The Hartree–Fock weight in 1,2,3-triazine, from energy moments

1,2,3-Triazine, C₃H₃N₃, is the planar ring N–N–N–CH–CH–CH, numbered 1 to 6 in that order. The ring atoms lie on a circle in the yz plane, with z pointing from its centre to N2 and numbers increasing from +z towards +y, and outside bonds are radial. Its bonds, and their symmetric copies, are N1–N2 = 1.32, N3–C4 = 1.33, C4–C5 = 1.39 and C–H = 1.09 Å. Ĥ is the Coulomb Hamiltonian of 6 π electrons (36 more are frozen) in 6 orbitals: π₁² π₂² π₃² of Hartree–Fock (RHF) in cc-pVDZ, and the 3 virtual π combinations closest to the STO-3G space. Its rounded integrals define a finite-basis problem, not the continuum one. Energies are in mEh, with totals counted from E(RHF) = −278.631 Eh. The Fock levels are π₁ −613 (27% on N2), π₂ −435 (30% each on N1 and N3), π₃ −414 (41% on C5), π₄ 152 (38% on N2), π₅ 172 (30% each on C4 and C6) and π₆ 396 (22% on C5). Percentages are uncertified weights of orbitals on atoms and, below, of vectors in excitations i → a of the RHF determinant (only the largest are listed).

ψ is the lowest of 95 ¹A₁ states (in C₂v), with energy E₀. Bound w = |⟨Φ|ψ⟩|², for the RHF determinant Φ, from its Lanczos coefficients a_k (diagonal) and b_k, which encode its energy moments, and a sharp floor under the second level. Bounds are rounded outwards. Widths are taken from the printed bounds; other table entries, intermediate steps and diagnostics use unrounded values.

As exceptions, (V/D)², the share of the variance and the share of the slack come from the printed numbers.

The second ¹A₁ level (30% π₃ → π₄), rounded down, is β = 263. A verified Cholesky factorization of Ĥ − β plus a rank-one term proves that only ψ lies below it (this step needs the whole matrix, and is not timed below). So w is Φ's whole weight below 263. These are the heaviest excitations in ψ, each with the norm V and mean energy D of its part of ĤΦ, and the first-order weight (V/D)² (all uncertified):
excitation | coupling V | energy D | (V/D)² | weight in ψ
π₂ π₃ → π₄ π₅ | 104 | 784 | 0.018 | 0.026
π₃² → π₄² | 86 | 671 | 0.016 | 0.020
π₂² → π₅² | 87 | 710 | 0.015 | 0.018
π₁ π₂ → π₅ π₆ | 89 | 1291 | 0.0048 | 0.012
π₁ π₃ → π₄ π₆ | 82 | 1178 | 0.0048 | 0.011

Their V² make up 63% of the variance, b₁² = 252.98². With a₁ = 0, Cantelli's inequality gives w ≥ 263²/(263² + 252.98²) ≈ 0.519. Next, a₂ = 851.52, so the Ritz values are 425.76 ∓ √(425.76² + 252.98²) = −69.49 and 921.01. As E₀ is below the first, averaging (Ĥ − 921.01)² in Φ gives w ≤ (252.98² + 921.01²)/990.50² ≈ 0.930 (Gauss). For the other side, the pivots of the Lanczos matrix minus β start from d₁ = −263, with d₂ = 851.52 − 263 + 252.98²/263 = 831.9. Closing the chain with a* = β + b₂²/d₂ = 263 + 416.98²/831.9 = 472.0 makes β an eigenvalue, with the levels −99.1, 263 and 1159.6 (Gauss–Radau) and the lowest eigenvector (1, −0.3915, 0.2859). No spectrum with these moments has less weight below β (Chebyshev–Markov–Stieltjes), so w ≥ 1/(1 + 0.3915² + 0.2859²) ≈ 0.809.

Repeating this for 7 steps (0.2 ms to find a_k and b_k), the lowest levels also enclose E₀ (Lehmann, Ritz). The last column uses the uncertified w = 0.8874:
k | a_k | b_k | d_k | a* | E₀ ≥ | E₀ ≤ | w ≥ | w ≤ | width/(1 − w)
1 | 0 | 253 | −263 | 20 | −243.4 | 0 | 0.519 | 1 | 4.3
2 | 852 | 417 | 832 | 472 | −99.1 | −69.4 | 0.809 | 0.930 | 1.1
3 | 1234 | 624 | 762 | 774 | −86.8 | −80.0 | 0.862 | 0.901 | 0.35
4 | 1810 | 697 | 1036 | 732 | −83.8 | −82.3 | 0.880 | 0.891 | 0.098
5 | 1702 | 569 | 970 | 597 | −83.05 | −82.81 | 0.8861 | 0.8882 | 0.019
6 | 1837 | 745 | 1240 | 711 | −82.919 | −82.875 | 0.88723 | 0.88767 | 0.0039
7 | 1348 | 669 | 637 | 964 | −82.906 | −82.893 | 0.88737 | 0.88751 | 0.0012

At k = 3, 65% of the slack is in the lower bound, whose spectrum puts 0.078 at 263. The true second level has 0.00031, and the heaviest excited levels have 0.0072 at 355 (36% π₃ → π₄), 0.044 at 476 (25% π₂ π₃ → π₄ π₅) and 0.018 at 495 (32% π₂ π₃ → π₄ π₅), uncertified. Lowering β to 90 or −14 would leave w ≥ 0.785 or 0.485. Knowing E₀ = −82.90 would give Eckart's w ≥ 263/345.90 ≈ 0.760, and Gordon's w ≤ 1/(1 + (82.90/252.98)²) ≈ 0.904, and then [0.871, 0.890] at k = 2, [0.8837, 0.8880] at k = 3 and [0.88667, 0.88753] at k = 4.